Raising a lower bound with T1 and T2 operators, a few at a time: 5 electrons in 5 orbitals of the radical [CH2]CF

The radical C₂H₄F (SMILES [CH2]CF, with its heavy atoms numbered from the left). Bond lengths in Å: C1–C2 1.46; C2–H6 1.10. We keep 5 electrons in 5 localized ROHF/def2-SVP orbitals of the doublet, and freeze the other 20. Filled in the mean field: 1 = σ(C1–C2), 2 = σ(C2–H6). Half filled: 3 = p(C1). Empty: 4 = σ*(C2–H6), 5 = σ*(C1–C2).

Let a_p and b_p remove an up and a down electron from orbital p, and E_pq = a_p†a_q + b_p†b_q. Then H = Σ h_pq E_pq + ½ Σ (pq|rs) (E_pq E_rs − δ_qr E_ps) is defined by these rounded integrals, with h_pq = h_qp and (pq|rs) = (qp|rs) = (rs|pq). Any others are set to zero. That can drop small repulsion integrals, apart from their mean field, which we add to h. With that and the rounding, this H is only a model of the active space. Energies are in millihartree.
h11 = −2795, h22 = −2465, h33 = −1817, h44 = −1597, h55 = −1742, h12 = −142, h13 = 29, h14 = −44, h15 = 86, h23 = 15, h24 = −224, h25 = 73, h34 = 11, h35 = 9, h45 = 40
(11|11) = 736, (11|22) = 412, (11|33) = 469, (11|44) = 420, (11|55) = 653, (22|22) = 694, (22|33) = 278, (22|44) = 628, (22|55) = 419, (33|33) = 529, (33|44) = 276, (33|55) = 462, (44|44) = 622, (44|55) = 429, (55|55) = 635
(12|12) = 17, (13|13) = 35, (14|14) = 17, (15|15) = 150, (23|23) = 15, (24|24) = 151, (25|25) = 19, (34|34) = 11, (35|35) = 26, (45|45) = 23
(11|12) = 10, (11|14) = 2, (11|15) = −3, (11|23) = −24, (11|24) = 97, (11|25) = −28, (11|34) = 13, (11|45) = −5, (22|12) = 23, (22|13) = −14, (22|14) = 25, (22|15) = −89, (22|23) = 56, (22|24) = 11, (22|25) = −7, (22|34) = −29, (22|35) = −3, (22|45) = −12, (33|14) = −2, (33|15) = 95, (33|23) = −35, (33|24) = 28, (33|25) = −19, (33|34) = 32, (33|45) = −5, (44|12) = 15, (44|13) = −9, (44|14) = 17, (44|15) = −97, (44|23) = 47, (44|24) = 11, (44|25) = −2, (44|34) = −29, (44|45) = −4, (55|12) = 6, (55|15) = −5, (55|23) = −18, (55|24) = 103, (55|25) = −20, (55|34) = 17
(12|13) = −13, (12|14) = 15, (12|15) = −9, (12|24) = 6, (12|25) = −14, (12|35) = −7, (12|45) = −16, (13|14) = −7, (13|23) = −3, (13|24) = 4, (13|35) = 27, (13|45) = 9, (14|15) = −3, (14|23) = 3, (14|24) = −3, (14|25) = −13, (14|34) = −2, (14|45) = −18, (15|23) = −20, (15|24) = −44, (15|25) = −5, (15|34) = 15, (15|45) = −5, (23|24) = −15, (23|25) = 4, (23|34) = −9, (24|25) = −5, (24|34) = 22, (24|45) = 7, (25|34) = −2, (25|35) = −2, (25|45) = 17, (35|45) = 4

E₀ is the lowest energy of this finite-basis H for 5 electrons with total spin 1/2. ⟨H⟩ is linear in the moments γ_pq = ⟨E_pq⟩ and Γ(pq|rs) = ⟨E_pq E_rs⟩ − δ_qr γ_ps, the spin-free one- and two-electron reduced density matrices (RDMs). As H is real, we can take the state to be real, with γ_pq = γ_qp and Γ(pq|rs) = Γ(rs|pq) = Γ(qp|sr). Minimizing ⟨H⟩ over all values of the moments that meet a chosen set of necessary conditions is a semidefinite program, and gives a lower bound (the variational 2-RDM method, or bootstrap).

Our operators are the excitations E_pq, the triplet excitations M_pq = √6 b_p†a_q, the singlet pairs S_pq = b_q a_p + b_p a_q, the triplet pairs T_pq = √6 a_q a_p, the hole pairs S† and T†, and c_p = √2 a_p and c†. The square roots only clear fractions. Averaging a state over all directions of its spin leaves γ and Γ unchanged, so we always do so, for trial states too. Then γ and Γ determine the averages of our operators' products, through ⟨a_p†a_q⟩ = γ_pq/2, ⟨a_p†b_r†b_s a_q⟩ = [2Γ(pq|rs) + Γ(ps|rq)]/6 and ⟨a_p†a_r†a_s a_q⟩ = [Γ(pq|rs) − Γ(ps|rq)]/6, and the same with a and b exchanged.

The N-representability conditions that we impose are:
- Sum rules, two for the number of electrons and one for the total spin: Σ γ_pp = 5, Σ_r Γ(pq|rr) = 4γ_pq and Σ Γ(pq|qp) = −4.
- The square O†O has ⟨O†O⟩ ≥ 0 for every real combination O of the operators in a chosen basis, so that their moment matrix ⟨A†B⟩ is positive semidefinite. It has a block for each type of operator, and the constant 1 counts as type E. Complete blocks give the P (S, T), Q (S†, T†) and G (E, M) conditions.

For a cubic operator O, the three-body terms cancel in the anticommutator {O†, O} = O†O + OO†, which we take as its square. So ⟨{O†, O}⟩ ≥ 0 is one more condition on the same moments (Erdahl). Cubic operators in the basis get blocks of their own, with entries ⟨{A†, B}⟩. The blocks Ec and Ma hold the products E_pq c_r (spin 1/2) and M_pq a_r (spin 3/2), and if complete they give the T2 condition. Sc and Ta hold S_pq c_r (spin 1/2) and T_pq a_r (spin 3/2), and give T1. Not all are independent, as S_pq c_r + S_qr c_p + S_rp c_q = 0.

This H is small enough to diagonalize, so we do that first. To make a trial state, we take the main kets of the exact lowest state, and optimize and round their amplitudes. This trial state, which we don't normalize, gives an upper bound. In its kets, pq creates the singlet pair a_p†b_q† + a_q†b_p†, pp creates a_p†b_p†, and a lone p creates a_p†.
ψ = 500|11 22 3⟩ − 44|11 44 3⟩ − 37|22 55 3⟩ + 16|22 35 1⟩ + 9|11 44 2⟩ + 8|15 22 3⟩ − 7|11 33 4⟩ − 7|11 34 2⟩ − 6|15 33 2⟩ − 5|12 45 3⟩ + 5|15 24 3⟩ + 4|11 33 2⟩ − 4|11 55 3⟩ − 4|15 22 4⟩ + 4|44 55 3⟩ − 3|11 22 4⟩ − 3|11 24 3⟩ − 3|12 44 3⟩ − 3|12 55 3⟩ − 3|22 44 3⟩ − 2|12 33 4⟩ − 2|22 33 4⟩ + |11 33 5⟩ − |11 35 2⟩ + |11 45 3⟩ + |13 44 5⟩
Its energy is U ≈ −7879.266, and its correlation energy, counted from its first ket, is 30. The orbitals hold 1.99, 1.98, 1.00, 0.02 and 0.01 electrons. By the gap we mean U minus the lower bound, and by a gain or loss a rise or fall of the lower bound. We also use E₀ to judge our progress and decide when to stop.

We start with every linear and quadratic operator in the basis. The bound is then −7883.68.

At each step we look for single operators or small groups that would rule out the current minimizer, and shortlist them, mainly by cheap estimates that use ψ. We try each candidate by solving again, and keep the one that raises the bound most per operator. Those that we show or work through are picked afterwards: the winner, and a sample that favours large gains and violations. Choices are made before rounding, and ties or very near ties are broken arbitrarily. Gains, losses and computed bounds follow from the rounded gaps, so a very small gain or loss shows as zero. Moments, matrix entries, weights and other diagnostics are each rounded from unrounded values, so they can disagree in the last digits, or show as zero when small. Numbers are computed in floating point unless they are called proved. Proved bounds are rounded outwards, and the windows between them come from the printed numbers, as do percentages. By the minimizer we mean the optimal moments, taken near their analytic centre if they aren't unique.

The dual solution is a certificate: it writes ⟨H⟩ as the bound plus nonnegative terms, such as weighted squares. A term's slack is its value in ψ, so the slacks add up to the gap and show where the bound, or ψ, falls short. In a tight certificate, an operator's square can therefore have a large weight only if the operator nearly annihilates ψ. A certificate's split into squares isn't unique, so squares that we quote in different places can come from different splits. If a square averages to −v at the minimizer, forcing it up to zero should raise the bound by about kv²/2, where k is its stiffness. A new operator often gains more than that, since it allows other squares too. One extra solve gives the stiffness of every square: 1/k = gᵀ(∇²Φ)⁻¹g, where g is the gradient of that average with respect to the independent moments, and Φ = −μ Σ log det is the interior-point solver's barrier, summed over the blocks and scalar inequalities, at the central path's point with μ = gap/200.

Step 1. The gap is 4.41. We try 23 candidates, and show 8.
Terms with most slack, taking at most one from each block: the square of M15 − 0.47 M55 − 0.38 M11 − 0.3 M24 + … with weight 99 has 0.7; the square of E22 + 0.99 E44 − 0.61 E15 − 2.93 + … with weight 205 has 0.5; the square of S13† − 0.47 S33† − 0.37 S12† + 0.24 S23† + … with weight 32 has 0.28.
(a) The minimizer has Γ(13|35) = −0.09 (−0.05 in ψ; coefficient 54 in ⟨H⟩, counting every term with this moment). For A = E31c5, B = E31c1 and C = E35c5,
⟨{A†, A}⟩ = 2γ33 + Γ(11|55) + 2Γ(13|31) − Γ(33|55) = 0.004
⟨{A†, B}⟩ = Γ(11|15) − Γ(13|35) − Γ(15|33) = 0.094, ⟨{B†, B}⟩ = γ33 + Γ(11|11) − Γ(11|33) = 1.00
⟨{A†, C}⟩ = Γ(13|35) + Γ(15|55) = −0.093, ⟨{B†, C}⟩ = Γ(15|15) = −0.16, ⟨{C†, C}⟩ = γ33 − Γ(33|55) + Γ(55|55) = 1.00
So O = A − 0.1B + 0.1C has ⟨{O†, O}⟩ = −0.010, against 0.0090 in ψ.
Adding E31c1, E31c5 and E35c5 would give the enlarged matrix the lowest eigenvalue −0.011, whose eigenvector's square has stiffness 8400, which suggests a gain of 0.51. They gain 0.24, though none of them helps alone.
(b) The minimizer has Γ(13|35) = −0.09 (−0.05 in ψ; coefficient 54 in ⟨H⟩). For A = M11a5 and B = M31a3,
⟨{A†, A}⟩ = 3γ11 − 3Γ(11|11) − Γ(11|55) − 2Γ(15|51) = 0.002
⟨{A†, B}⟩ = −2Γ(13|35) − Γ(15|33) = 0.19, ⟨{B†, B}⟩ = 3γ33 − Γ(11|33) − 2Γ(13|31) − 3Γ(33|33) = 3.00
So O = A − 0.06B has ⟨{O†, O}⟩ = −0.010, against 0.0063 in ψ.
Adding M11a5 and M31a3 would give eigenvalue −0.010 and stiffness 6100, so we expect 0.31. They gain 0.29, though neither helps alone.
(c) The minimizer has Γ(55|55) = 0.017 (0.011 in ψ) and Γ(13|35) = −0.09 (−0.05 in ψ; coefficient 54 in ⟨H⟩). For A = M51a5 and B = M33a5,
⟨{A†, A}⟩ = 3γ55 − Γ(11|55) − 2Γ(15|51) − 3Γ(55|55) = 0.000
⟨{A†, B}⟩ = −2Γ(13|35) − Γ(15|33) = 0.19, ⟨{B†, B}⟩ = 3γ33 − 3Γ(33|33) − Γ(33|55) − 2Γ(35|53) = 2.99
So O = A − 0.06B has ⟨{O†, O}⟩ = −0.012, against 0.0058 in ψ.
Adding M33a5 and M51a5 would give eigenvalue −0.012 and stiffness 11000, so we expect 0.79. They gain 0.63, and separately they gain 0.00 and 0.00.
Gains from other candidates: S11c3, S13c5 and S55c3 → 0.25; S13c5, S35c1 and S55c3 → 0.18; S15c3 and S25c1 → 0.13; S25c1 → 0.01; T13a5 → 0.03.
We keep M33a5 and M51a5. The new certificate has M33a5 in the square of M51a5 − 0.05 M33a5, with weight 88, and its cross terms with M33a5 supply 19 of the coefficient 54 of Γ(13|35) in ⟨H⟩.

Step 2. The gap is 3.78. We try 45 candidates, and show 7.
Slack in each block or other part of the certificate, leaving out any that rounds to zero: E 1.71, M 0.80, S 0.29, S† 0.30, T 0.16, T† 0.08, Ma 0.44.
The off-diagonal moments that lower the minimizer's energy most, relative to ψ, are Γ(13|35) = −0.080 (−0.051 in ψ; coefficient 54 in ⟨H⟩), Γ(15|15) = −0.154 (−0.147 in ψ; coefficient 150 in ⟨H⟩) and Γ(24|24) = −0.181 (−0.174 in ψ; coefficient 151 in ⟨H⟩).
The minimizer has Γ(13|35) = −0.080 (−0.051 in ψ; coefficient 54 in ⟨H⟩) and Γ(55|55) = 0.0129 (0.0112 in ψ). For A = M51a5, B = M21a3 and C = M33a5,
⟨{A†, A}⟩ = 3γ55 − Γ(11|55) − 2Γ(15|51) − 3Γ(55|55) = 0.00883
⟨{A†, B}⟩ = −Γ(23|55) − 2Γ(25|53) = −0.0060, ⟨{B†, B}⟩ = 3γ22 − 2Γ(11|22) + Γ(11|33) − Γ(12|21) − Γ(13|31) − 2Γ(22|33) − Γ(23|32) = 0.041
⟨{A†, C}⟩ = −2Γ(13|35) − Γ(15|33) = 0.1627, ⟨{B†, C}⟩ = Γ(12|35) + 2Γ(15|32) = −0.008, ⟨{C†, C}⟩ = 3γ33 − 3Γ(33|33) − Γ(33|55) − 2Γ(35|53) = 3.00
So O = A + 0.1B − 0.05C has ⟨{O†, O}⟩ = −0.00065, against 0.0047 in ψ.
Adding M21a3 would give eigenvalue −0.00073 and stiffness 69000, so we expect 0.02. It gains 0.04.
Other candidates:
add | lowest eigenvector of the enlarged matrix | eigenvalue −v | eigenvector's square in ψ | k | kv²/2 | gain
E53c3 | E53c3 | −0.0010 | 0.0010 | 17000 | 0.01 | 0.01
M22a3 | M22a3 + 0.05 M51a5 + … | −0.0011 | 0.0064 | 750 | <0.01 | 0.01
M42a5 | M51a5 + 0.1 M42a5 − 0.05 M33a5 | −0.0014 | 0.0037 | 79000 | 0.08 | 0.11
S33c1 | S33c1 | −0.0044 | 0.0038 | 1200 | 0.01 | 0.02
S33c1, S34c5 | S33c1 + 0.04 S34c5 | −0.0070 | 0.0041 | 1100 | 0.03 | 0.03
S55c1 | S55c1 | −0.0056 | 0.0016 | 14000 | 0.22 | 0.19
We keep S55c1, which takes three electrons from σ(C1–C2) and σ*(C1–C2).

Step 3. The gap is 3.59. We try 52 candidates, and show 9.
The minimizer has γ55 = 0.0170 (0.0143 in ψ). For A = S55c1 and B = S24c5,
⟨{A†, A}⟩ = 8 − 4γ11 − 8γ55 + 4Γ(11|55) + 4Γ(55|55) = 0
⟨{A†, B}⟩ = −2Γ(12|54) − 2Γ(14|52) = −0.0042, ⟨{B†, B}⟩ = 4 − 2γ22 − 2γ44 − 2γ55 + 2Γ(22|44) + Γ(22|55) + 2Γ(24|42) + Γ(44|55) = 0.003
So O = A + 0.7B has ⟨{O†, O}⟩ = −0.0044, against 0.0019 in ψ.
Adding S24c5 would give eigenvalue −0.0029 and stiffness 22000, so we expect 0.09. It gains 0.12.
Other candidates:
add | eigenvector | −v | in ψ | k | kv²/2 | gain
E31c5, E35c1, E35c5 | 0.7 E31c5 − 0.7 E35c1 + 0.1 E35c5 | −0.010 | 0.0062 | 2000 | 0.10 | 0.10
M31a5 | M51a5 + 0.2 M31a5 − 0.05 M33a5 | −0.00028 | 0.0043 | 59000 | <0.01 | 0.01
M42a5 | M51a5 + 0.1 M42a5 − 0.04 M33a5 | −0.0016 | 0.0033 | 78000 | 0.10 | 0.14
M52a4 | 0.9 M51a5 − 0.5 M52a4 − 0.04 M33a5 | −0.00092 | 0.0036 | 59000 | 0.02 | 0.08
S13c2 | S55c1 + 0.019 S13c2 | −0.00070 | 0.0023 | 76000 | 0.02 | 0.04
S23c1, S44c1 | S55c1 − 0.2 S44c1 − 0.05 S23c1 | −0.0067 | 0.0047 | 8300 | 0.19 | 0.24
S45c2 | 0.9 S55c1 − 0.5 S45c2 | −0.0019 | 0.0011 | 41000 | 0.07 | 0.12
T23a4 | T23a4 | −0.0018 | 0.0012 | 5300 | 0.01 | 0.01
We keep M42a5, which takes two electrons from σ(C2–H6) and σ*(C1–C2) and puts one into σ*(C2–H6). Since M42a5 takes an electron from the nearly empty σ*(C1–C2), and its adjoint takes an electron from the nearly empty σ*(C2–H6), both nearly annihilate ψ, and its square averages to only 0.086 there. The new certificate has M42a5 in the square of M51a5 + 0.1 M42a5 − 0.05 M33a5, with weight 128, and its cross terms with M42a5 supply −25 of the coefficient −88 of Γ(15|42) in ⟨H⟩.

Step 4. The gap is 3.45. We try 51 candidates, and show 12.
(a) The minimizer has γ55 = 0.0169 (0.0143 in ψ). For A = S55c1 and B = S44c1,
⟨{A†, A}⟩ = 8 − 4γ11 − 8γ55 + 4Γ(11|55) + 4Γ(55|55) = 0
⟨{A†, B}⟩ = 4Γ(45|45) = 0.023, ⟨{B†, B}⟩ = 8 − 4γ11 − 8γ44 + 4Γ(11|44) + 4Γ(44|44) = 0.12
So O = A − 0.2B has ⟨{O†, O}⟩ = −0.0044, against 0.0023 in ψ.
Adding S44c1 would give eigenvalue −0.0042 and stiffness 15000, so we expect 0.13. It gains 0.19.
(b) For A = M21a2 and B = M42a5,
⟨{A†, A}⟩ = 3γ22 − Γ(11|22) − 2Γ(12|21) − 3Γ(22|22) = −0.0004
⟨{A†, B}⟩ = Γ(12|45) + 2Γ(15|42) = −0.0083, ⟨{B†, B}⟩ = 3γ44 − 2Γ(22|44) + Γ(22|55) − Γ(24|42) − Γ(25|52) − 2Γ(44|55) − Γ(45|54) = 0.09
So O = A + 0.1B has ⟨{O†, O}⟩ = −0.0012, against 0.0033 in ψ.
Adding M21a2 would give eigenvalue −0.0018 and stiffness 8200, so we expect 0.01. It gains 0.03.
Gains from other candidates: M43a4 → 0.01; M52a4 → 0.01; S11c4, S22c4 and S23c4 → 0.11; S13c2 → 0.02; S14c5 → 0.01; S22c1 → 0.12; S22c1 and S23c1 → 0.20; S23c1 and S44c1 → 0.32; S35c1 → 0.02; T23a4 → 0.02.
We keep S44c1, which takes three electrons from σ(C1–C2) and σ*(C2–H6). Since S44c1 takes an electron from the nearly empty σ*(C2–H6), and its adjoint puts an electron into the nearly full σ(C1–C2), both nearly annihilate ψ, and its square averages to only 0.11 there. The new certificate has S44c1 in the square of S55c1 − 0.12 S44c1, with weight 72.

Step 5. The gap is 3.26. We try 52 candidates, and show 6.
Terms with most slack: the square of E22 + 0.96 E44 − 0.67 E15 − 2.26 + … with weight 178 has 0.5; the square of M51a5 + 0.12 M42a5 − 0.05 M33a5 with weight 135 has 0.45.
For A = M21a2 and B = M42a5,
⟨{A†, A}⟩ = 3γ22 − Γ(11|22) − 2Γ(12|21) − 3Γ(22|22) = −0.0007
⟨{A†, B}⟩ = Γ(12|45) + 2Γ(15|42) = −0.0072, ⟨{B†, B}⟩ = 3γ44 − 2Γ(22|44) + Γ(22|55) − Γ(24|42) − Γ(25|52) − 2Γ(44|55) − Γ(45|54) = 0.09
So O = A + 0.1B has ⟨{O†, O}⟩ = −0.0012, against 0.0033 in ψ.
Adding M21a2 would give eigenvalue −0.0018 and stiffness 7300, so we expect 0.01. It gains 0.01.
Other candidates:
add | eigenvector | −v | in ψ | k | kv²/2 | gain
E31c1, E31c5, E35c1 | 0.7 E31c5 − 0.7 E35c1 − 0.1 E31c1 | −0.010 | 0.0061 | 2100 | 0.11 | 0.09
M11a4, M22a4, M32a4 | 0.8 M32a4 − 0.5 M22a4 − 0.3 M11a4 + 0.07 M51a5 + … | −0.0063 | 0.0039 | 3800 | 0.08 | 0.09
M41a4 | 0.8 M41a4 − 0.5 M51a5 − 0.3 M42a5 + … | −0.0010 | 0.0030 | 6100 | <0.01 | 0.00
S23c1 | S55c1 − 0.1 S44c1 − 0.05 S23c1 | −0.0039 | 0.0043 | 9200 | 0.07 | 0.13
T23a4 | T23a4 | −0.0038 | 0.0012 | 5200 | 0.04 | 0.04
We keep S23c1, which takes three electrons from σ(C1–C2), σ(C2–H6) and p(C1). The new certificate has S23c1 in the square of S55c1 − 0.12 S44c1 − 0.016 S23c1, with weight 80.

Step 6. The gap is 3.13. We try 69 candidates, and show 6.
Gains from some candidates: M11a4, M22a4 and M32a4 → 0.07; M21a2, M32a5 and M52a4 → 0.09; M32a4 → 0.02; S13c4, S35c2 and S45c2 → 0.16; S34c1 → 0.06; T23a4 → 0.04.
A larger group can help where its members can't. So when progress is slow, we may also add many of a block's operators at once, and repeatedly drop those that the certificate needs least. Of the groups along the way that are small enough for one step (never over 14) and keep over 15% of the gain that the pruning starts with, we take the one that gains most per operator. Blocks that are hardly violated or lack fewer than four operators are left out. A dash means that the operators added gain too little to be worth pruning, or that pruning left no such group. In block Ec the pruning starts from only 64 of the missing operators.
block | lowest eigenvalue if complete | missing operators | gain from all | group left by pruning | its gain | per operator
Ec | −0.022 | 125 | 2.79 | E31c1, E31c5, E32c4, E34c2, E35c1, E35c5 | 0.27 | 0.045
Ma | −0.012 | 47 | 1.58 | M11a3, M13a5, M21a2, M22a3, M22a4, M32a3, M41a5, M42a3, M42a4, M43a4, M51a3, M51a4, M52a5, M53a5 | 0.85 | 0.061
Sc | −0.023 | 47 | 2.60 | S11c3, S12c5, S13c5, S14c2, S22c4, S23c4, S25c1, S33c2, S33c4, S34c2, S35c1, S44c3, S45c2, S55c3 | 1.32 | 0.094
Ta | −0.0054 | 10 | 0.41 | T12a3, T12a4, T12a5, T13a4, T13a5, T23a4, T23a5, T24a5, T34a5 | 0.40 | 0.044
We keep S11c3, S12c5, S13c5, S14c2, S22c4, S23c4, S25c1, S33c2, S33c4, S34c2, S35c1, S44c3, S45c2 and S55c3.

Step 7. The gap is 1.810. We try 52 candidates, and show 11.
Terms with most slack: the square of E22 + 0.96 E44 − 0.52 E15 − 1.59 + … with weight 191 has 0.34; the square of S35c1 − 0.93 S13c5 − 0.63 S33c4 + 0.61 S12c5 + … with weight 26 has 0.17; the square of M24 − 0.71 M15 − 0.27 M25 − 0.2 M22 + … with weight 47 has 0.10.
(a) The minimizer has Γ(22|55) = 0.0247 (0.0264 in ψ) and γ55 = 0.0153 (0.0143 in ψ). For A = S12c5, B = S25c1, C = S22c4 and D = S11c4,
⟨{A†, A}⟩ = 4 − 2γ11 − 2γ22 − 2γ55 + 2Γ(11|22) + Γ(11|55) + 2Γ(12|21) + Γ(22|55) = 0.0043
⟨{A†, B}⟩ = −2 + γ11 + γ22 + γ55 − Γ(11|22) − Γ(12|21) + Γ(15|51) − Γ(22|55) − Γ(25|52) = 0.0009, ⟨{B†, B}⟩ = 4 − 2γ11 − 2γ22 − 2γ55 + Γ(11|22) + Γ(11|55) + 2Γ(22|55) + 2Γ(25|52) = 0.0016
⟨{A†, C}⟩ = 2Γ(12|54) = 0.0027, ⟨{B†, C}⟩ = 2Γ(14|52) = 0.0009, ⟨{C†, C}⟩ = 8 − 8γ22 − 4γ44 + 4Γ(22|22) + 4Γ(22|44) = 0.0035
⟨{A†, D}⟩ = 2Γ(12|45) = 0.0210, ⟨{B†, D}⟩ = −2Γ(12|45) − 2Γ(15|42) = −0.0030, ⟨{C†, D}⟩ = 4Γ(12|12) = 0.0166, ⟨{D†, D}⟩ = 8 − 8γ11 − 4γ44 + 4Γ(11|11) + 4Γ(11|44) = 0.102
So O = A − 0.8B + 0.7C − 0.3D has ⟨{O†, O}⟩ = −0.0035, against 0.0062 in ψ.
Adding S11c4 would give eigenvalue −0.0025 and stiffness 25000, so we expect 0.078. It gains 0.134.
(b) The minimizer has Γ(22|55) = 0.0247 (0.0264 in ψ) and γ44 = 0.0195 (0.0181 in ψ). For A = S25c4, B = S15c4 and C = S55c2,
⟨{A†, A}⟩ = 4 − 2γ22 − 2γ44 − 2γ55 + Γ(22|44) + 2Γ(22|55) + 2Γ(25|52) + Γ(44|55) = −0.0008
⟨{A†, B}⟩ = −2γ12 + Γ(12|44) + 2Γ(12|55) + 2Γ(15|52) = −0.0025, ⟨{B†, B}⟩ = 4 − 2γ11 − 2γ44 − 2γ55 + Γ(11|44) + 2Γ(11|55) + 2Γ(15|51) + Γ(44|55) = 0.008
⟨{A†, C}⟩ = 2γ45 + 2Γ(24|52) − 2Γ(45|55) = −0.002, ⟨{B†, C}⟩ = 2Γ(15|42) = −0.018, ⟨{C†, C}⟩ = 8 − 4γ22 − 8γ55 + 4Γ(22|55) + 4Γ(55|55) = 0.10
So O = A + 0.4B + 0.1C has ⟨{O†, O}⟩ = −0.0024, against 0.0015 in ψ.
Adding S15c4, S25c4 and S55c2 would give eigenvalue −0.0051 and stiffness 4000, so we expect 0.052. They gain 0.140, and separately they gain 0.035, 0.042 and 0.026.
Gains from other candidates: E14c2 → 0.001; S12c4 → 0.035; S12c4 and S22c5 → 0.098; S15c4 and S55c2 → 0.080; S24c5 and S33c5 → 0.149; S33c1 → 0.058; S35c2 → 0.039; T13a5 → 0.009; T13a5 and T23a4 → 0.033.
We keep S11c4, which takes three electrons from σ(C1–C2) and σ*(C2–H6). The new certificate has S11c4 in the square of S34c2 + 0.98 S25c1 − 0.98 S22c4 + 0.27 S11c4 + …, with weight 30, and its cross terms with S11c4 supply −31 of the coefficient −88 of Γ(15|42) in ⟨H⟩.

Step 8. The gap is 1.676. We try 51 candidates, and show 11.
(a) The minimizer has γ34 = −0.014 (−0.007 in ψ; coefficient 22 in ⟨H⟩). For A = S34c2, B = S33c2, C = S45c2 and D = S22c3,
⟨{A†, A}⟩ = 4 − 2γ22 − 2γ33 − 2γ44 + Γ(22|33) + Γ(22|44) + 2Γ(33|44) + 2Γ(34|43) = 0.00283
⟨{A†, B}⟩ = −4γ34 + 2Γ(22|34) + 4Γ(33|34) = 0.00149, ⟨{B†, B}⟩ = 8 − 4γ22 − 8γ33 + 4Γ(22|33) + 4Γ(33|33) = 0.00298
⟨{A†, C}⟩ = −2γ35 + Γ(22|35) + 2Γ(34|45) + 2Γ(35|44) = −0.00063, ⟨{B†, C}⟩ = 4Γ(34|35) = 0.0001, ⟨{C†, C}⟩ = 4 − 2γ22 − 2γ44 − 2γ55 + Γ(22|44) + Γ(22|55) + 2Γ(44|55) + 2Γ(45|54) = 0.0039
⟨{A†, D}⟩ = 2γ24 − 2Γ(22|24) − 2Γ(23|34) − 2Γ(24|33) = −0.0666, ⟨{B†, D}⟩ = 4γ23 − 4Γ(22|23) − 4Γ(23|33) = 0.045, ⟨{C†, D}⟩ = −2Γ(24|35) − 2Γ(25|34) = −0.023, ⟨{D†, D}⟩ = 8 − 8γ22 − 4γ33 + 4Γ(22|22) + 4Γ(22|33) = 3.99
So O = A − 0.8B + 0.3C + 0.03D has ⟨{O†, O}⟩ = −0.00070, against 0.0026 in ψ.
Adding S22c3 would give eigenvalue −0.0020 and stiffness 23000, so we expect 0.046. It gains 0.085.
(b) The minimizer has Γ(22|35) = 0.010 (0.000 in ψ; coefficient −6 in ⟨H⟩). For A = S33c2 and B = S35c2,
⟨{A†, A}⟩ = 8 − 4γ22 − 8γ33 + 4Γ(22|33) + 4Γ(33|33) = 0.00298
⟨{A†, B}⟩ = −4γ35 + 2Γ(22|35) + 4Γ(33|35) = 0.0110, ⟨{B†, B}⟩ = 4 − 2γ22 − 2γ33 − 2γ55 + Γ(22|33) + Γ(22|55) + 2Γ(33|55) + 2Γ(35|53) = 0.0338
So O = A − 0.3B has ⟨{O†, O}⟩ = −0.00058, against 0.0060 in ψ.
Adding S35c2 would give eigenvalue −0.0040 and stiffness 2600, so we expect 0.021. It gains 0.055.
(c) The minimizer has γ44 = 0.0197 (0.0181 in ψ) and Γ(14|41) = −0.0185 (−0.0177 in ψ; coefficient 17 in ⟨H⟩). For A = S14c2 and B = S45c3,
⟨{A†, A}⟩ = 4 − 2γ11 − 2γ22 − 2γ44 + Γ(11|22) + 2Γ(11|44) + 2Γ(14|41) + Γ(22|44) = 0.00027
⟨{A†, B}⟩ = Γ(15|23) = 0.035, ⟨{B†, B}⟩ = 4 − 2γ33 − 2γ44 − 2γ55 + Γ(33|44) + Γ(33|55) + 2Γ(44|55) + 2Γ(45|54) = 1.97
So O = A − 0.02B has ⟨{O†, O}⟩ = −0.00034, against 0.0014 in ψ.
Adding S45c3 would give eigenvalue −0.0017 and stiffness 47000, so we expect 0.068. It gains 0.079.
Gains from other candidates: E14c2 → 0.000; M31a5, M32a4 and M32a5 → 0.015; S12c4 → 0.029; S15c4 → 0.028; S22c5 → 0.020; S33c1 → 0.060; S33c5 → 0.049; T13a5 → 0.025.
We keep S22c3, which takes three electrons from σ(C2–H6) and p(C1).

Step 9. The gap is 1.591. We try 51 candidates, and show 9.
Slack by part: E 0.62, M 0.11, S 0.07, S† 0.13, T† 0.08, Ma 0.02, Sc 0.56.
(a) The minimizer has Γ(12|33) = 0.0051 (0.0024 in ψ; coefficient 0 in ⟨H⟩). For A = S33c2, B = S33c1 and C = S44c3,
⟨{A†, A}⟩ = 8 − 4γ22 − 8γ33 + 4Γ(22|33) + 4Γ(33|33) = 0.0032
⟨{A†, B}⟩ = −4γ12 + 4Γ(12|33) = 0.0043, ⟨{B†, B}⟩ = 8 − 4γ11 − 8γ33 + 4Γ(11|33) + 4Γ(33|33) = 0.0037
⟨{A†, C}⟩ = −4Γ(24|34) = 0.08, ⟨{B†, C}⟩ = −4Γ(14|34) = −0.02, ⟨{C†, C}⟩ = 8 − 4γ33 − 8γ44 + 4Γ(33|44) + 4Γ(44|44) = 3.99
So O = A − 0.8B − 0.02C has ⟨{O†, O}⟩ = −0.0036, against 0.0032 in ψ.
Adding S33c1 would give eigenvalue −0.0048 and stiffness 2500, so we expect 0.029. It gains 0.069.
(b) The minimizer has γ55 = 0.0151 (0.0143 in ψ). For A = T13a5,
⟨{A†, A}⟩ = 6 − 3γ11 − 3γ33 − 3γ55 + Γ(11|33) + Γ(11|55) − Γ(13|31) − Γ(15|51) + Γ(33|55) − Γ(35|53) = −0.0009
So O = A has ⟨{O†, O}⟩ = −0.00090, against 0.0011 in ψ.
Adding T13a5 would give eigenvalue −0.00086 and stiffness 32000, so we expect 0.012. It gains 0.015.
(c) The minimizer has γ44 = 0.0195 (0.0181 in ψ) and Γ(14|41) = −0.0184 (−0.0177 in ψ; coefficient 17 in ⟨H⟩). For A = S14c2, B = S45c3 and C = S44c3,
⟨{A†, A}⟩ = 4 − 2γ11 − 2γ22 − 2γ44 + Γ(11|22) + 2Γ(11|44) + 2Γ(14|41) + Γ(22|44) = 0.00023
⟨{A†, B}⟩ = Γ(15|23) = 0.035, ⟨{B†, B}⟩ = 4 − 2γ33 − 2γ44 − 2γ55 + Γ(33|44) + Γ(33|55) + 2Γ(44|55) + 2Γ(45|54) = 1.97
⟨{A†, C}⟩ = 2Γ(14|23) = −0.021, ⟨{B†, C}⟩ = −4γ45 + 2Γ(33|45) + 4Γ(44|45) = −0.01, ⟨{C†, C}⟩ = 8 − 4γ33 − 8γ44 + 4Γ(33|44) + 4Γ(44|44) = 3.99
So O = A − 0.02B + 0.01C has ⟨{O†, O}⟩ = −0.00040, against 0.0017 in ψ.
Adding S45c3 would give eigenvalue −0.0017 and stiffness 56000, so we expect 0.081. It gains 0.088.
Gains from other candidates: E14c2 → 0.000; S13c2 → 0.045; S13c4 → 0.028; S14c5, S24c5 and S33c5 → 0.254; S22c1 → 0.034; S34c5 → 0.050.
We keep S45c3, which takes three electrons from p(C1), σ*(C2–H6) and σ*(C1–C2).

Step 10. The gap is 1.503. We try 51 candidates, and show 7.
add | eigenvector | −v | in ψ | k | kv²/2 | gain
M31a5, M32a4, M32a5 | 0.9 M31a5 + 0.4 M51a5 − 0.2 M32a4 + 0.1 M32a5 + … | −0.0010 | 0.0019 | 17000 | 0.009 | 0.014
S14c3 | 0.6 S14c2 + 0.5 S45c2 − 0.3 S33c4 + 0.2 S14c3 + … | −0.00087 | 0.0010 | 37000 | 0.014 | 0.030
S22c5 | 0.7 S22c4 − 0.5 S34c2 + 0.3 S23c4 − 0.05 S22c5 + … | −0.00028 | 0.0011 | 130000 | 0.005 | 0.012
S33c1 | 0.7 S33c1 − 0.6 S33c2 − 0.2 S35c1 + 0.2 S13c5 + … | −0.0066 | 0.0020 | 2300 | 0.050 | 0.103
S34c5 | 0.7 S12c5 − 0.4 S33c2 − 0.3 S33c4 + 0.03 S34c5 + … | −0.00089 | 0.0029 | 38000 | 0.015 | 0.027
S35c2 | 0.9 S33c2 − 0.3 S35c2 + 0.3 S14c2 + 0.2 S33c4 + … | −0.0038 | 0.0038 | 2300 | 0.017 | 0.054
T13a5 | T13a5 | −0.00077 | 0.0011 | 32000 | 0.009 | 0.012
We keep S33c1, which takes three electrons from σ(C1–C2) and p(C1).

Step 11. The gap is 1.400. We try 53 candidates, and show 7.
add | eigenvector | −v | in ψ | k | kv²/2 | gain
M31a5 | 0.7 M51a5 + 0.7 M31a5 + 0.05 M42a5 − 0.03 M33a5 | −0.00027 | 0.0022 | 29000 | 0.001 | 0.002
S11c5 | 0.8 S11c5 − 0.4 S12c5 − 0.4 S14c2 − 0.2 S33c1 + … | −0.0023 | 0.0014 | 19000 | 0.050 | 0.086
S24c5 | 0.6 S24c5 − 0.4 S33c2 − 0.4 S14c2 − 0.3 S13c5 + … | −0.00054 | 0.0010 | 25000 | 0.004 | 0.012
S33c5 | 0.8 S33c5 + 0.4 S33c4 + 0.3 S45c2 + 0.2 S13c5 + … | −0.0036 | 0.0021 | 2600 | 0.017 | 0.064
S35c2 | 0.7 S33c2 + 0.4 S14c2 − 0.3 S35c2 + 0.3 S34c2 + … | −0.0032 | 0.0035 | 2700 | 0.014 | 0.056
S55c4 | 0.7 S14c2 + 0.5 S22c4 − 0.3 S35c1 + 0.015 S55c4 + … | −0.00089 | 0.0013 | 80000 | 0.032 | 0.053
T13a5, T23a4 | 0.9 T13a5 − 0.4 T23a4 | −0.0010 | 0.00065 | 39000 | 0.020 | 0.019
We keep S11c5, which takes three electrons from σ(C1–C2) and σ*(C1–C2).

Step 12. The gap is 1.314. We try 32 candidates, and show 6.
Terms with most slack: the square of E22 + 0.97 E44 − 0.78 E15 − 1.89 + … with weight 169 has 0.26; the square of S12c5 + 0.92 S14c2 − 0.74 S34c2 + 0.63 S35c1 + … with weight 28 has 0.18.
add | eigenvector | −v | in ψ | k | kv²/2 | gain
S15c4 | 0.5 S15c4 − 0.5 S35c1 + 0.5 S13c5 + 0.2 S55c1 + … | −0.0035 | 0.0026 | 2500 | 0.015 | 0.028
S15c4, S45c1, S55c2 | 0.5 S35c1 − 0.5 S15c4 + 0.3 S45c1 − 0.3 S13c5 + … | −0.0056 | 0.0019 | 1800 | 0.028 | 0.079
S33c5 | 0.8 S33c5 + 0.4 S33c4 + 0.2 S45c2 + 0.2 S13c5 + … | −0.0046 | 0.0021 | 3000 | 0.032 | 0.109
S34c5 | 0.5 S11c5 − 0.5 S12c5 + 0.4 S33c2 − 0.04 S34c5 + … | −0.0022 | 0.0027 | 17000 | 0.041 | 0.088
S35c4 | 0.5 S11c5 − 0.5 S12c5 + 0.4 S33c2 + 0.04 S35c4 + … | −0.0022 | 0.0027 | 18000 | 0.044 | 0.088
T13a5, T23a4 | 0.9 T13a5 − 0.5 T23a4 | −0.0013 | 0.00054 | 56000 | 0.047 | 0.056
We keep S33c5, which takes three electrons from p(C1) and σ*(C1–C2). The new certificate has S33c5 in the square of S45c2 + 0.5 S33c5 + 0.34 S55c1 + 0.21 S33c1 + …, with weight 61, and its cross terms with S33c5 supply 51 of the coefficient 190 of Γ(15|33) in ⟨H⟩.

Step 13. The gap is 1.205. We try 31 candidates, and show 9.
(a) The minimizer has Γ(22|55) = 0.0244 (0.0264 in ψ) and γ44 = 0.0196 (0.0181 in ψ). For A = S24c5 and B = S45c2,
⟨{A†, A}⟩ = 4 − 2γ22 − 2γ44 − 2γ55 + 2Γ(22|44) + Γ(22|55) + 2Γ(24|42) + Γ(44|55) = 0.00393
⟨{A†, B}⟩ = −2 + γ22 + γ44 + γ55 − Γ(22|44) − Γ(24|42) + Γ(25|52) − Γ(44|55) − Γ(45|54) = −0.00444, ⟨{B†, B}⟩ = 4 − 2γ22 − 2γ44 − 2γ55 + Γ(22|44) + Γ(22|55) + 2Γ(44|55) + 2Γ(45|54) = 0.00457
So O = A + 0.9B has ⟨{O†, O}⟩ = −0.00036, against 0.0012 in ψ.
Adding S24c5 would give eigenvalue −0.0017 and stiffness 25000, so we expect 0.036. It gains 0.061.
(b) The minimizer has Γ(12|33) = 0.0036 (0.0024 in ψ; coefficient 0 in ⟨H⟩) and Γ(13|14) = 0.011 (0.004 in ψ; coefficient −14 in ⟨H⟩). For A = S11c5, B = S33c1, C = S33c2 and D = S34c5,
⟨{A†, A}⟩ = 8 − 8γ11 − 4γ55 + 4Γ(11|11) + 4Γ(11|55) = 0.0009
⟨{A†, B}⟩ = −4Γ(13|53) = 0.00007, ⟨{B†, B}⟩ = 8 − 4γ11 − 8γ33 + 4Γ(11|33) + 4Γ(33|33) = 0.0031
⟨{A†, C}⟩ = 0, ⟨{B†, C}⟩ = −4γ12 + 4Γ(12|33) = 0.0006, ⟨{C†, C}⟩ = 8 − 4γ22 − 8γ33 + 4Γ(22|33) + 4Γ(33|33) = 0.0028
⟨{A†, D}⟩ = 4Γ(13|14) = 0.042, ⟨{B†, D}⟩ = 2Γ(15|34) = −0.052, ⟨{C†, D}⟩ = 2Γ(25|34) = 0.024, ⟨{D†, D}⟩ = 4 − 2γ33 − 2γ44 − 2γ55 + 2Γ(33|44) + Γ(33|55) + 2Γ(34|43) + Γ(44|55) = 1.97
So O = A − 0.6B + 0.4C − 0.04D has ⟨{O†, O}⟩ = −0.0014, against 0.0032 in ψ.
Adding S34c5 would give eigenvalue −0.0027 and stiffness 16000, so we expect 0.058. It gains 0.103.
(c) The minimizer has γ55 = 0.0147 (0.0143 in ψ). For A = T13a5 and B = T23a4,
⟨{A†, A}⟩ = 6 − 3γ11 − 3γ33 − 3γ55 + Γ(11|33) + Γ(11|55) − Γ(13|31) − Γ(15|51) + Γ(33|55) − Γ(35|53) = −0.0006
⟨{A†, B}⟩ = Γ(12|54) − Γ(14|52) = 0.0015, ⟨{B†, B}⟩ = 6 − 3γ22 − 3γ33 − 3γ44 + Γ(22|33) + Γ(22|44) − Γ(23|32) − Γ(24|42) + Γ(33|44) − Γ(34|43) = 0.001
So O = A − 0.5B has ⟨{O†, O}⟩ = −0.0019, against 0.00069 in ψ.
Adding T13a5 and T23a4 would give eigenvalue −0.0014 and stiffness 49000, so we expect 0.048. They gain 0.060, and separately they gain 0.007 and 0.000.
Gains from other candidates: S15c4 and S25c3 → 0.076; S15c4 and S55c2 → 0.043; S25c3 → 0.045; S35c4 → 0.103; S44c5 → 0.069; T13a5, T23a4 and T23a5 → 0.066.
We keep S34c5, which takes three electrons from p(C1), σ*(C2–H6) and σ*(C1–C2).

Step 14. The gap is 1.102. We try 29 candidates, and show 12.
Slack by part: E 0.38, M 0.09, S 0.05, S† 0.05, Sc 0.53.
(a) The minimizer has Γ(13|41) = 0.011 (0.007 in ψ; coefficient −14 in ⟨H⟩) and γ34 = −0.011 (−0.007 in ψ; coefficient 22 in ⟨H⟩). For A = S14c5, B = S13c5, C = S11c3 and D = S55c3,
⟨{A†, A}⟩ = 4 − 2γ11 − 2γ44 − 2γ55 + 2Γ(11|44) + Γ(11|55) + 2Γ(14|41) + Γ(44|55) = 0.0016
⟨{A†, B}⟩ = −2γ34 + 2Γ(11|34) + 2Γ(13|41) + Γ(34|55) = 0.0019, ⟨{B†, B}⟩ = 4 − 2γ11 − 2γ33 − 2γ55 + 2Γ(11|33) + Γ(11|55) + 2Γ(13|31) + Γ(33|55) = 0.0080
⟨{A†, C}⟩ = 2Γ(14|35) = 0.038, ⟨{B†, C}⟩ = 2γ15 − 2Γ(11|15) + 2Γ(13|35) = −0.115, ⟨{C†, C}⟩ = 8 − 8γ11 − 4γ33 + 4Γ(11|11) + 4Γ(11|33) = 3.98
⟨{A†, D}⟩ = −2Γ(13|45) − 2Γ(15|43) = −0.005, ⟨{B†, D}⟩ = 2γ15 − 2Γ(13|35) − 2Γ(15|33) − 2Γ(15|55) = 0.116, ⟨{C†, D}⟩ = 4Γ(15|15) = −0.59, ⟨{D†, D}⟩ = 8 − 4γ33 − 8γ55 + 4Γ(33|55) + 4Γ(55|55) = 3.99
So O = A − 0.8B − 0.03C + 0.02D has ⟨{O†, O}⟩ = −0.0021, against 0.0045 in ψ.
Adding S14c5 would give eigenvalue −0.0027 and stiffness 1200, so we expect 0.004. It gains 0.014.
(b) For A = S11c5 and B = S12c4,
⟨{A†, A}⟩ = 8 − 8γ11 − 4γ55 + 4Γ(11|11) + 4Γ(11|55) = 0.0004
⟨{A†, B}⟩ = 2Γ(12|54) = 0.0026, ⟨{B†, B}⟩ = 4 − 2γ11 − 2γ22 − 2γ44 + 2Γ(11|22) + Γ(11|44) + 2Γ(12|21) + Γ(22|44) = 0.0043
So O = A − 0.5B has ⟨{O†, O}⟩ = −0.0011, against 0.0010 in ψ.
Adding S12c4 would give eigenvalue −0.0017 and stiffness 46000, so we expect 0.066. It gains 0.091.
(c) The minimizer has γ44 = 0.0194 (0.0181 in ψ) and γ55 = 0.0147 (0.0143 in ψ). For A = T13a5 and B = T23a4,
⟨{A†, A}⟩ = 6 − 3γ11 − 3γ33 − 3γ55 + Γ(11|33) + Γ(11|55) − Γ(13|31) − Γ(15|51) + Γ(33|55) − Γ(35|53) = −0.0001
⟨{A†, B}⟩ = Γ(12|54) − Γ(14|52) = 0.0013, ⟨{B†, B}⟩ = 6 − 3γ22 − 3γ33 − 3γ44 + Γ(22|33) + Γ(22|44) − Γ(23|32) − Γ(24|42) + Γ(33|44) − Γ(34|43) = 0.0008
So O = A − 0.7B has ⟨{O†, O}⟩ = −0.0015, against 0.00069 in ψ.
Adding T13a5 and T23a4 would give eigenvalue −0.0010 and stiffness 75000, so we expect 0.038. They gain 0.047, and separately they gain 0.001 and 0.000.
Gains from other candidates: S13c4 → 0.045; S13c4, S14c5 and S23c5 → 0.087; S13c4, S15c4 and S23c5 → 0.089; S14c3 → 0.052; S22c5 → 0.054; S24c1 → 0.091; S24c5 → 0.052; S44c2 → 0.025; S44c5 → 0.077.
We keep S12c4, which takes three electrons from σ(C1–C2), σ(C2–H6) and σ*(C2–H6).

Step 15. The gap is 1.011. We try 28 candidates, and show 8.
add | eigenvector | −v | in ψ | k | kv²/2 | gain
S13c4 | 0.6 S23c4 − 0.4 S34c2 − 0.4 S13c4 + 0.3 S33c1 + … | −0.0038 | 0.0044 | 1900 | 0.014 | 0.045
S13c4, S14c5, S23c5 | 0.5 S13c5 − 0.5 S14c5 − 0.3 S23c4 − 0.3 S35c1 + … | −0.0059 | 0.0031 | 1600 | 0.028 | 0.088
S14c5 | 0.7 S14c5 − 0.6 S13c5 + 0.4 S35c1 + 0.1 S23c4 + … | −0.0033 | 0.0017 | 1100 | 0.006 | 0.014
S22c5 | 0.7 S12c4 + 0.3 S33c1 + 0.3 S25c1 − 0.2 S22c5 + … | −0.0011 | 0.0016 | 34000 | 0.021 | 0.029
S44c2 | 0.6 S44c2 − 0.5 S34c2 + 0.5 S23c4 − 0.2 S33c4 + … | −0.0025 | 0.0016 | 6800 | 0.021 | 0.031
S44c5 | 0.7 S12c5 − 0.5 S25c1 − 0.4 S12c4 − 0.016 S44c5 + … | −0.0014 | 0.0021 | 42000 | 0.041 | 0.055
S55c4 | 0.5 S14c2 − 0.5 S12c4 + 0.5 S11c5 + 0.019 S55c4 + … | −0.0014 | 0.0017 | 43000 | 0.042 | 0.057
T13a5, T23a4 | 0.9 T13a5 − 0.4 T23a4 | −0.00087 | 0.00064 | 40000 | 0.015 | 0.020
We keep S55c4, which takes three electrons from σ*(C2–H6) and σ*(C1–C2).

In tables, O combines the new operators, and perhaps some already in the basis, so that its square has a negative average at the minimizer.

Steps 16 to 24, showing only what we keep:
step | gap | add | O | ⟨{O†, O}⟩ | in ψ | gain
16 | 0.954 | S22c5 | S12c4 − 0.2 S22c5 − 0.1 S11c4 + 0.02 S34c5 + 0.02 S45c3 − 0.016 S55c4 | −0.00059 | 0.0014 | 0.052
17 | 0.902 | S44c2 | S44c2 + 0.8 S23c4 − 0.8 S34c2 − 0.04 S22c3 | −0.0068 | 0.0046 | 0.068
18 | 0.834 | S22c1 | S44c2 − 0.7 S33c4 + 0.1 S44c1 − 0.03 S22c3 + 0.02 S22c1 − 0.02 S44c3 | −0.00082 | 0.0016 | 0.053
19 | 0.781 | S25c3 | S35c1 − 0.9 S13c5 − 0.5 S34c2 − 0.4 S25c3 − 0.05 S11c3 + 0.05 S55c3 | −0.0025 | 0.0072 | 0.046
20 | 0.735 | S44c5 | S25c1 − 0.8 S12c5 + 0.16 S22c5 + 0.14 S11c4 + 0.024 S44c5 − 0.02 S34c5 | −0.00018 | 0.0047 | 0.040
21 | 0.695 | S15c4 | S13c5 − S35c1 + 0.8 S15c4 + 0.06 S11c3 − 0.05 S55c3 | −0.0046 | 0.0069 | 0.030
22 | 0.665 | S23c5 | (no short one found with round coefficients and a sizeable violation) | – | – | 0.026
23 | 0.639 | S14c5 | S11c5 − 0.7 S14c5 + 0.4 S25c1 − 0.3 S14c2 − 0.1 S22c5 | −0.00034 | 0.0015 | 0.017
24 | 0.622 | S14c3 | (no short one found with round coefficients and a sizeable violation) | – | – | 0.019

At steps 3 and 23 we also tried adding many operators at once and pruning them, but got no better small group. With 38 operators added, the bound is −7879.869 and the gap is 0.603. We stop here to keep the program small.

To judge what completing one block would gain, we can add up kv²/2 over the negative eigenvectors that it would have at the last minimizer:
block | lowest eigenvalue | Σ kv²/2 | gain
Ec | −0.0025 | 0.35 | 0.279
Ma | −0.0010 | 0.017 | 0.038
Sc | −0.0014 | 0.045 | 0.076
Ta | −0.00039 | 0.004 | 0.005
Completing every cubic block would leave a gap of 0.316.

The sum-of-squares certificate for the conditions that we chose, rounded to rational numbers and verified in exact arithmetic, proves E₀ ≥ −7879.870. These are some of its main squares:
weight | operator | slack
510 | E15 − 0.27 E44 − 0.26 E22 + 0.89 + … | 0.07
89 | S14c2 − 0.74 S11c5 + 0.35 S33c1 + 0.29 S22c4 + … | 0.06
75 | S45c2 + 0.63 S55c1 − 0.3 S44c1 + 0.29 S33c5 + … | 0.06
61 | S12c4 + 0.45 S33c1 + 0.32 S35c1 − 0.26 S22c5 + … | 0.09
54 | S22c4 + 0.58 S11c5 − 0.57 S33c2 + 0.29 S23c4 + … | 0.03
47 | S13c5 − 0.76 S23c4 − 0.75 S35c1 + 0.74 S34c2 + … | 0.07
The sum E22 + E44 counts the electrons in σ(C2–H6) and σ*(C2–H6) together, and that number fluctuates much less than its parts: its variance is 0.0016 in ψ, against 0.034 for E44 alone.

With the trial state, we have proved −7879.870 ≤ E₀ ≤ −7879.265, a window of 0.605, or 2.0% of ψ's correlation energy. Our earlier diagonalization gave E₀ ≈ −7879.363, so the lower bound is off by 0.507 and the upper by 0.098.